Two-electron density-matrix bounds for doublet VC at 1.9 Å, (9e, 10o)

The bond is stretched from 1.58 to 1.9 Å. H is the Coulomb Hamiltonian of 9 electrons in the 10 natural orbitals of a ²A₂ CASSCF/cc-pVDZ solution, with 10 inner orbitals (6 a₁, 2 b₁, 2 b₂) kept full. This finite model is defined by its integrals in double precision, and its lower bounds say nothing about the continuum.

Orbitals (C2v labels; main atomic weights; outer means beyond the valence shells):
1 (a₁): C 2sσ
2 (b₁), 3 (b₂): π; V 3d 52%, C 2p 46%
4 (a₁): σ; C 2p 47%, V 3d 43%
5 (a₂): V 3dδ
6 (a₁): σ*; C 2p 50%, V 3d 46%
7 (b₁), 8 (b₂): π*; C 2p 51%, V 3d 48%
9 (a₁): partly outer σ
10 (a₁): outer C dσ

The determinant Φ with occupations |2222100000⟩ and unpaired spins up lies at −980.3602 hartree. E is H's lowest doublet eigenvalue, in millihartree (mEh) from there, and −E will be called the correlation energy. How closely does each positivity condition bound E, and what does it forbid?

Energy bounds are rounded outwards (lower ones down, upper ones up). The gaps and percentages that follow come from the printed numbers, and are rounded down where marked ≥.

⟨H⟩ is linear in the one- and two-electron density matrices (the moments), so its minimum under conditions that every state obeys is a lower bound, here certified in interval arithmetic. The minimizing moments are called the optimum. With annihilators a, occupations n = a†a and their total N, ⟨B†B⟩ ≥ 0 for any linear combination B of monomials aa (D), a†a† (Q) or a†a (G). For aaa (T1) or a†aa (T2), the three-electron terms cancel in ⟨B†B + BB†⟩ ≥ 0. T2′ is ⟨B†B + CC†⟩ ≥ 0, where C is of type a†aa and B adds single annihilators to it. The moments are averaged over the doublet (Ψ's below, too), and obey the sum rules ⟨S²⟩ = 3/4 and ⟨X(N − 9)⟩ = 0 for X = 1 or a†a. So the 9 electrons form 12 singlet and 24 triplet pairs, and the 11 holes 35/2 and 75/2. The 755 distinct moments fill blocks of these sizes.
operators | A₁ | A₂ | B₁ | B₂
D, Q, spin 0 | 22 | 9 | 12 | 12
D, Q, spin 1 | 12 | 9 | 12 | 12
G, spin 0 | 34 | 18 | 24 | 24
G, spin 1 | 34 | 18 | 24 | 24
T1, spin 1/2 | 93 | 73 | 82 | 82
T1, spin 3/2 | 24 | 32 | 32 | 32
T2, spin 1/2 | 284 | 220 | 248 | 248
T2, spin 3/2 | 117 | 105 | 114 | 114

H couples Φ by V = 168 mEh to a function with occupations |2220120000⟩ that lies Δ = 345 above it, so those two alone reach about Δ/2 − √(V² + Δ²/4) = −68. Full CI (6,884 ²A₂ functions) gives a state Ψ with the leading weights |2222100000⟩ 0.626, |2220120000⟩ 0.039, |2022102000⟩ 0.036, |2202100200⟩ 0.036, |2112101100⟩ 0.031, |2221110000⟩ 0.030 and occupations 1.975, 1.749, 1.749, 1.736, 1.001, 0.263, 0.252, 0.252, 0.019, 0.006. Another doublet lies only about 84 mEh higher, so an optimum may resemble a mixture of states more than Ψ. Ψ proves E ≤ −309.61 and is numerically exact, so a lower bound's gap to that is its own slack. Among cheaper upper bounds, CISD (181 functions) gives −237, CISDT (989 functions) gives −251 and CISDTQ (2,935 functions) gives −298.5, with excitations counted by orbital occupations.

In the ladder, Pauli caps each spin orbital at one electron. An eigenvalue is the least value of a condition's mean square over B with coefficients of norm 1, and the last column has those below −10⁻⁵ of the next two conditions, at each optimum.
conditions | E ≥ | gap | gap over −E | seconds | eigenvalues
D | −5927 | 5617.39 | 1814% | 0.1 | Q −3.5, G −16
D+Pauli | −4884 | 4574.39 | 1477% | 0.2 | Q −1.0, G −6.3
DQ | −3461 | 3151.39 | 1018% | 0.2 | G −3.4, T1 −0.50
DG | −378.5 | 68.89 | 22% | 0.3 | Q −0.14, T1 −0.15
DQG | −358.6 | 48.99 | 16% | 0.3 | T1 −0.038, T2 −0.055
DQG+T1 | −342.4 | 32.79 | 11% | 0.9 | T2 −0.033, T2′ −0.047
DQG+T2 | −325.60 | 15.99 | 5.2% | 6.2 | T1 −0.0018, T2′ −0.011
DQG+T1+T2 | −325.29 | 15.68 | 5.1% | 7.1 | T2′ −0.010
DQG+T1+T2′ | −317.64 | 8.03 | 2.6% | 7.8 | –

D alone lets orbital 5 [V 3dδ] hold 4.48 electrons, and Pauli closes 19% of the D gap.

The D+Pauli optimum violates Q, for example on orbital 5 [V 3dδ]. For B = a†₅↑a†₅↓, B†B = (1−n₅↑)(1−n₅↓) = 1 − n₅↑ − n₅↓ + n₅↑n₅↓ has the rounded mean 0.000 in Ψ, but −1.000 in that optimum. In all, Q closes 31% of the D+Pauli gap. Imposing this inequality alone gives E ≥ −4843, or 2.9% of the gain from Q.

The DQ optimum violates G, for example on orbitals 2 [π] and 8 [π*]. Take B₁ = a†₈↓a₂↓ and B₂ = a†₂↑a₈↑.
rounded mean of | Ψ | DQ
B₁†B₁ = n₂↓(1−n₈↓) = n₂↓ − n₂↓n₈↓ | 0.778 | −0.571
B₂†B₂ = (1−n₂↑)n₈↑ = n₈↑ − n₂↑n₈↑ | 0.029 | −0.571
B₁†B₂ = a†₂↓a₈↓a†₂↑a₈↑ = a†₂↑a†₂↓a₈↓a₈↑ | −0.017 | −1.514
The last column's −0.571 for B₁ is already impossible, and the cross term makes it worse. For B = B₁ + B₂, ⟨B†B⟩ = −0.571 − 0.571 − 2×1.514 = −4.170, against 0.773 in Ψ. In all, G closes 98% of the DQ gap. Imposing this 2×2 block alone gives E ≥ −3433, or 0.9% of the gain from G. All of G on these 2 orbitals gives E ≥ −3432, or 0.9% of that gain.

The DG optimum violates Q, for example on orbitals 1 [C 2sσ], 2 [π] and 7 [π*]. Take B₁ = a†₇↑a†₇↓, B₂ = a†₂↑a†₂↓ and B₃ = a†₁↑a†₁↓.
rounded mean of | Ψ | DG
B₁†B₁ = (1−n₇↑)(1−n₇↓) = 1 − n₇↑ − n₇↓ + n₇↑n₇↓ | 0.816 | 0.821
B₂†B₂ = (1−n₂↑)(1−n₂↓) = 1 − n₂↑ − n₂↓ + n₂↑n₂↓ | 0.067 | 0.065
B₃†B₃ = (1−n₁↑)(1−n₁↓) = 1 − n₁↑ − n₁↓ + n₁↑n₁↓ | 0.004 | 0.021
B₁†B₂ = a₇↓a₇↑a†₂↑a†₂↓ = a†₂↑a†₂↓a₇↓a₇↑ | −0.221 | −0.254
B₁†B₃ = a₇↓a₇↑a†₁↑a†₁↓ = a†₁↑a†₁↓a₇↓a₇↑ | −0.024 | −0.124
B₂†B₃ = a₂↓a₂↑a†₁↑a†₁↓ = a†₁↑a†₁↓a₂↓a₂↑ | 0.008 | −0.003
For B = B₁ + 2B₂ + 2B₃, the last column gives ⟨B†B⟩ = 0.821 + 4×0.065 + 4×0.021 − 4×0.254 − 4×0.124 − 8×0.003 = −0.371, against 0.184 in Ψ. In all, Q closes 29% of the DG gap. Imposing this 3×3 block alone gives E ≥ −377.5, or 5.0% of the gain from Q. All of Q on these 3 orbitals gives E ≥ −376.5, or 10% of that gain.

The DQG optimum violates T1, for example on orbitals 5 [V 3dδ] and 8 [π*]. For B = a₈↑a₅↓a₅↑ (braces are anticommutators), {B†, B} = n₅↑n₅↓n₈↑ + (1−n₅↑)(1−n₅↓)(1−n₈↑) = 1 − n₅↑ − n₅↓ − n₈↑ + n₅↑n₅↓ + n₅↑n₈↑ + n₅↓n₈↑ has the rounded mean 0.000 in Ψ, but −0.009 in that optimum. In all, T1 closes 33% of the DQG gap. Imposing this inequality alone gains next to nothing. All of T1 on these 2 orbitals gains next to nothing.

The DQG optimum violates T2, for example on orbitals 3 [π] and 5 [V 3dδ]. For B = a†₃↓a₅↓a₅↑, {B†, B} = (1−n₃↓)n₅↑n₅↓ + n₃↓(1−n₅↑)(1−n₅↓) = n₃↓ − n₃↓n₅↑ − n₃↓n₅↓ + n₅↑n₅↓ has the mean 0.001 in Ψ, but −0.009 in that optimum. In all, T2 closes 67% of the DQG gap. Imposing this inequality alone gains next to nothing. All of T2 on these 2 orbitals gains next to nothing.

The DQG+T1 optimum violates T2, for example on orbitals 4 [σ] and 10 [outer C dσ]. For B = a†₁₀↓a₁₀↑a₄↑, {B†, B} = n₄↑n₁₀↑(1−n₁₀↓) + (1−n₄↑)(1−n₁₀↑)n₁₀↓ = n₁₀↓ + n₄↑n₁₀↑ − n₄↑n₁₀↓ − n₁₀↑n₁₀↓ has the mean 0.0011 in Ψ, but −0.0015 in that optimum. In all, T2 closes 52% of the DQG+T1 gap. Imposing this inequality alone gives E ≥ −342.1, or 1.8% of the gain from T2. All of T2 on these 2 orbitals gives E ≥ −342.1, or 1.8% of that gain.

T2′ closes 49% of the DQG+T1+T2 gap. Its eigenvalue −0.010 at that optimum belongs to B = 0.63 a₆↑ + 0.42 a₉↑ + 0.20 a₁↑ − 0.13 n₆↓a₆↑ − 0.13 a†₅↓a₅↑a₄↓ + …

The optima's moments, here and above, are uncertified. In this selection, n with no arrow counts both spins, and S is an orbital's spin.
rounded mean of | Ψ | DQG+T1+T2′ | DQG+T1 | DQG | DQ
n₁ | 1.975 | 1.972 | 1.966 | 1.961 | 0.998
n₂, n₃ | 1.749 | 1.733 | 1.728 | 1.730 | 1.000
n₄ | 1.736 | 1.723 | 1.711 | 1.712 | 0.997
n₅ | 1.001 | 1.002 | 1.011 | 1.012 | 1.000
n₆ | 0.263 | 0.276 | 0.285 | 0.284 | 0.998
n₇, n₈ | 0.252 | 0.266 | 0.268 | 0.260 | 1.000
n₉ | 0.019 | 0.021 | 0.028 | 0.038 | 0.964
n₁₀ | 0.006 | 0.006 | 0.009 | 0.012 | 0.044
a†₆↑a†₆↓a₄↓a₄↑ | −0.227 | −0.229 | −0.229 | −0.245 | −0.768
a†₇↑a†₇↓a₂↓a₂↑ | −0.221 | −0.223 | −0.233 | −0.242 | −1.514
a†₉↑a†₉↓a₁↓a₁↑ | −0.035 | −0.038 | −0.048 | −0.055 | 0.506
S₂·S₃ | −0.027 | −0.031 | −0.042 | −0.045 | −0.014
S₇·S₈ | −0.027 | −0.031 | −0.042 | −0.039 | −0.017

So −317.64 ≤ E ≤ −309.61. CISD provably holds at least 237/358.6 ≥ 66.0% of the correlation energy by DQG, and 237/317.64 ≥ 74.6% by DQG+T1+T2′.